A one-dimensional mixture of two Bose gases and two Fermi gases with contact repulsion

Spinless particles fill an infinite line, with ħ = 1, total density 1 and pair potentials λc δ(x − x′). We bound the ground-state energy per particle, E, at λ = 0.05, 0.2, 1 and 2.

Species | Density | Mass | c with A | c with B | c with C | c with D
A (boson) | 0.3 | 1 | 6 | 3 | 0 | 4
B (boson) | 0.2 | 2 | 3 | 6 | 2 | 2
C (fermion) | 0.1 | 4 | 0 | 2 | – | 5
D (fermion) | 0.4 | 5 | 4 | 2 | 5 | –

Bounds on E and e(γ) are rounded outwards (lower ones down, upper ones up). Gaps come from the printed numbers.

A Lieb–Liniger gas of density n, inverse mass μ and coupling g has the energy density μn³e(γ)/2, with γ = g/(μn). Here e rises from γ at weak coupling to π²/3, and is enclosed from its integral equation, at the unrounded γ. The lowest state of any symmetry is bosonic, so this is a lower bound for any set of species that share μ and g. Split H into such pieces, where the μ's of those that hold a species add to at most its 1/mass, and the g's of those that hold a pair to at most its λc. The pieces' energies add to a lower bound. Like fermions never meet, so their coupling counts as ∞.

λ | Piece | n | μ | g | γ | e(γ) ≥ | Energy
0.05 | ABD | 0.9 | 0.063 | 0.1 | 1.76 | 0.9651 | 0.02216
0.05 | AB | 0.5 | 0.21 | 0.05 | 0.476 | 0.3512 | 0.00461
0.05 | AD | 0.7 | 0.044 | 0.1 | 3.25 | 1.414 | 0.01067
0.05 | BC | 0.3 | 0.17 | 0.1 | 1.96 | 1.036 | 0.00238
0.05 | CD | 0.5 | 0.044 | 0.25 | 11.4 | 2.398 | 0.00659
0.05 | A | 0.3 | 0.683 | 0.05 | 0.244 | 0.1967 | 0.00181
0.05 | B | 0.2 | 0.057 | 0.05 | 4.39 | 1.660 | 0.00038
0.05 | C | 0.1 | 0.036 | ∞ | ∞ | 3.289 | 0.00006
0.05 | D | 0.4 | 0.049 | ∞ | ∞ | 3.289 | 0.00516
So E ≥ 0.0538.
0.2 | ABD | 0.9 | 0.13 | 0.4 | 3.42 | 1.456 | 0.0690
0.2 | AB | 0.5 | 0.22 | 0.2 | 1.82 | 0.9853 | 0.0135
0.2 | AD | 0.7 | 0.07 | 0.4 | 8.16 | 2.161 | 0.0259
0.2 | BC | 0.3 | 0.15 | 0.4 | 8.89 | 2.225 | 0.0045
0.2 | A | 0.3 | 0.58 | 0.2 | 1.15 | 0.7101 | 0.0056
0.2 | C | 0.1 | 0.1 | ∞ | ∞ | 3.289 | 0.0002
So E ≥ 0.118. Unused coupling: BB 0.2, CD 1.
1 | ABD | 0.9 | 0.2 | 2 | 11.1 | 2.383 | 0.1737
1 | AB | 0.5 | 0.3 | 1 | 6.67 | 2.003 | 0.0376
1 | A | 0.3 | 0.5 | 3 | 20.0 | 2.724 | 0.0184
1 | C | 0.1 | 0.25 | ∞ | ∞ | 3.289 | 0.0004
So E ≥ 0.230. Unused coupling: AD 2, BB 3, BC 2, CD 5.
2 | ABD | 0.9 | 0.2 | 4 | 22.2 | 2.773 | 0.2022
2 | AB | 0.5 | 0.3 | 2 | 13.3 | 2.501 | 0.0469
2 | A | 0.3 | 0.5 | 6 | 40.0 | 2.984 | 0.0201
2 | C | 0.1 | 0.25 | ∞ | ∞ | 3.289 | 0.0004
So E ≥ 0.269. Unused coupling: AD 4, BB 6, BC 4, CD 10.

From above, a group of species shares one Lieb–Liniger wavefunction, with μ averaged over its particles and g over its pairs. Groups that overlap are independent, and add the mean field λc n n′ for each two of their species. Separate domains divide the line; n is then the density inside one, and its energy is weighted by its share.

λ | Group | Domain (share) | n | μ | g | γ | e(γ) ≤ | Energy
0.05 | A | 1 (1) | 0.3 | 1 | 0.3 | 1.00 | 0.6393 | 0.00863
0.05 | B | 1 (1) | 0.2 | 0.5 | 0.3 | 3.00 | 1.353 | 0.00271
0.05 | C | 1 (1) | 0.1 | 0.25 | ∞ | ∞ | 3.290 | 0.00041
0.05 | D | 1 (1) | 0.4 | 0.2 | ∞ | ∞ | 3.290 | 0.02106
Mean field adds 0.05300, so E ≤ 0.0859.
0.2 | A | 1 (0.38) | 15/19 | 1 | 1.2 | 1.52 | 0.8705 | 0.0814
0.2 | C | 1 (0.38) | 5/19 | 0.25 | ∞ | ∞ | 3.290 | 0.0028
0.2 | B | 2 (0.62) | 10/31 | 0.5 | 1.2 | 7.44 | 2.091 | 0.0109
0.2 | D | 2 (0.62) | 20/31 | 0.2 | ∞ | ∞ | 3.290 | 0.0548
Mean field adds 0.0516, so E ≤ 0.202.
1 | A | 1 (0.4) | 0.75 | 1 | 6 | 8.00 | 2.147 | 0.1812
1 | C | 1 (0.4) | 0.25 | 0.25 | ∞ | ∞ | 3.290 | 0.0026
1 | B | 2 (0.22) | 10/11 | 0.5 | 6 | 13.2 | 2.496 | 0.1031
1 | D | 3 (0.38) | 20/19 | 0.2 | ∞ | ∞ | 3.290 | 0.1458
So E ≤ 0.433.
2 | A | 1 (0.41) | 30/41 | 1 | 12 | 16.4 | 2.623 | 0.2107
2 | C | 1 (0.41) | 10/41 | 0.25 | ∞ | ∞ | 3.290 | 0.0024
2 | B | 2 (0.23) | 20/23 | 0.5 | 12 | 27.6 | 2.863 | 0.1082
2 | D | 3 (0.36) | 10/9 | 0.2 | ∞ | ∞ | 3.290 | 0.1625
So E ≤ 0.484.

Method | λ = 0.05 | λ = 0.2 | λ = 1 | λ = 2
E ≥, pieces of one species (0.08 s per λ) | 0.0327 | 0.047 | 0.064 | 0.068
E ≥, pieces of up to two species (0.08 s) | 0.0491 | 0.098 | 0.175 | 0.199
E ≥, pieces of up to three species (0.1 s) | 0.0538 | 0.118 | 0.230 | 0.269
E ≥, pieces of up to four species (0.1 s) | 0.0538 | 0.118 | 0.230 | 0.269
E ≤, all independent | 0.0859 | 0.260 | 1.125 | 2.189
E ≤, one group | 0.8307 | 0.831 | 0.831 | 0.831
E ≤, all apart | 0.1866 | 0.336 | 0.560 | 0.626
E ≤, best grouping | 0.0859 | 0.202 | 0.433 | 0.484
best gap/upper bound | 37% | 42% | 47% | 44%